10 bosons with Coulomb and harmonic forces in 2D

In the 2D continuum (ħ = 1), 10 bosons have H = Σ pᵢ²/2 + Σ (−1/rᵢⱼ + rᵢⱼ²/10), with 45 pairs. Bound the lowest energy E at zero total momentum.

Final and intermediate bounds are rounded outwards (lower ones down, upper ones up), with their coefficients rounded in the safe direction. Gaps come from the printed numbers.

1. Hall and Post's identity. At zero total momentum Σ pᵢ² = Σ (pᵢ − pⱼ)²/10, so H is 1/5 of a sum over pairs of h = −∇² − 5/r + r²/2.

2. A Coulomb envelope. Positive powers of r are convex in 1/r, so they lie above their tangents, and −∇² − g/r ≥ −g²/(2ℓ + 1)² at angular momentum ℓ.
Touching at r = 0.1, h ≥ −∇² + 0.015 − 5.001/r ≥ 0.015 − 5.001²/1 ≥ −25.00.
So E ≥ 9(−25.00) = −225.

3. Local energies. If φu > 0 and Q = r(h − ε)(φu)/φ ≥ 0, then h ≥ ε at that angular momentum, by Barta's inequality. The polynomial u is the series solution of Q = 0, cut off and rounded down.
ε = −34, φ = exp(−5.1r − 0.17r²): Q = −ru″ − (1 − 10.2r − 0.68r²)u′ + (0.1 + 8.67r − 3.468r² + 0.3844r³)u.
Then u = 1 + 0.1r gives Q ≥ 9.7r − 2.54r² + 0.0376r³ + 0.0384r⁴ ≥ r(r − 4.4)²(0.375 + 0.0384r), term by term.
ε = −29, φ = exp(−5.1r − 0.17r²): Q = −ru″ − (1 − 10.2r − 0.68r²)u′ + (0.1 + 3.67r − 3.468r² + 0.3844r³)u.
Then u = 1 + 0.1r + 1.1r² gives Q ≥ 0.3r + 19.5r² + 5.57r³ − 3.78r⁴ + 0.422r⁵ ≥ r²(r − 5.2)²(0.608 + 0.422r), term by term.
ε = −26.1, φ = exp(−5.1r − 0.17r²): Q = −ru″ − (1 − 10.2r − 0.68r²)u′ + (0.1 + 0.77r − 3.468r² + 0.3844r³)u.
Then u = 1 + 0.1r + 0.45r² + 0.65r³ gives Q ≥ 0.052r² + 20.9r³ + 0.304r⁴ − 2.09r⁵ + 0.249r⁶ ≥ r³(r − 5.53)²(0.6639 + 0.249r), term by term.
ε = −25.02, φ = exp(−5.1r − 0.17r²): Q = −ru″ − (1 − 10.2r − 0.68r²)u′ + (0.1 − 0.31r − 3.468r² + 0.3844r³)u.
Then u = 1 + 0.1r + 0.18r² + 0.028r³ + 0.067r⁴ gives Q ≥ 0.007r² + 0.0142r³ + 2.20r⁴ + 0.133r⁵ − 0.222r⁶ + 0.0257r⁷ ≥ r⁴(r − 5.5)²(0.0607 + 0.0257r), term by term.
The first polynomial gives E ≥ 9(−34) = −306, and the last E ≥ 9(−25.02) ≥ −225.2.

4. A trial state. With all 10 in exp(−r²/2), the relative motion has the oscillator energy 9, half of it kinetic, and Σ⟨1/rᵢⱼ⟩ = 45·√(π/2) ≥ 56.399 and Σ⟨rᵢⱼ²⟩ = 45·2 = 90.

5. The upper bound. Stretching that state by t gives ⟨H⟩ ≤ 9/(2t²) − 56.399/t + 9t². At t = 0.16, E ≤ −176.4.

Result: −225 ≤ E ≤ −176.4. Relative to the trial state's kinetic energy, (9/2)/0.16² ≈ 176, the gaps are 27.6% (Coulomb envelope), 73.6% (first polynomial) and 27.7% (last polynomial). The pair's numerical solution, which guided each ε, would give −224.7 (uncertified).

Second case. 10 bosons have H = Σ pᵢ²/2 + Σ (−1/rᵢⱼ + rᵢⱼ²/2), with 45 pairs.

1. Hall and Post's identity. At zero total momentum Σ pᵢ² = Σ (pᵢ − pⱼ)²/10, so H is 1/5 of a sum over pairs of h = −∇² − 5/r + 5r²/2.

2. A Coulomb envelope.
Touching at r = 0.1, h ≥ −∇² + 0.075 − 5.005/r ≥ 0.075 − 5.005²/1 ≥ −24.98.
So E ≥ 9(−24.98) ≥ −224.9.

3. Local energies.
ε = −32, φ = exp(−5.1r − 0.39r²): Q = −ru″ − (1 − 10.2r − 1.56r²)u′ + (0.1 + 7.55r − 7.956r² + 1.8916r³)u.
Then u = 1 + 0.1r gives Q ≥ 8.58r − 7.05r² + 1.09r³ + 0.189r⁴ ≥ r(r − 2.1)²(1.88 + 0.189r), term by term.
ε = −25.13, φ = exp(−5.1r − 0.39r²): Q = −ru″ − (1 − 10.2r − 1.56r²)u′ + (0.1 + 0.68r − 7.956r² + 1.8916r³)u.
Then u = 1 + 0.1r + 0.427r² gives Q ≥ 0.002r + 1.021r² + 2.718r³ − 3.209r⁴ + 0.8077r⁵ ≥ r²(r − 2.12)²(0.2156 + 0.8077r), term by term.
ε = −24.97, φ = exp(−5.1r − 0.39r²): Q = −ru″ − (1 − 10.2r − 1.56r²)u′ + (0.1 + 0.52r − 7.956r² + 1.8916r³)u.
Then u = 1 + 0.1r + 0.387r² + 0.0206r³ gives Q ≥ 0.002r + 0.0001r² + 3.137r³ − 2.783r⁴ + 0.5681r⁵ + 0.03896r⁶ ≥ r³(r − 2.03)²(0.7262 + 0.03896r), term by term.
The first polynomial gives E ≥ 9(−32) = −288, and the last E ≥ 9(−24.97) ≥ −224.8.

4. A trial state. As in the last case.

5. The upper bound. Stretching that state by t gives ⟨H⟩ ≤ 9/(2t²) − 56.399/t + 45t². At t = 0.16, E ≤ −175.5.

Result: −224.8 ≤ E ≤ −175.5. Relative to the trial state's kinetic energy, (9/2)/0.16² ≈ 176, the gaps are 28.1% (Coulomb envelope), 63.9% (first polynomial) and 28.0% (last polynomial). The pair's numerical solution would give −223.7 (uncertified).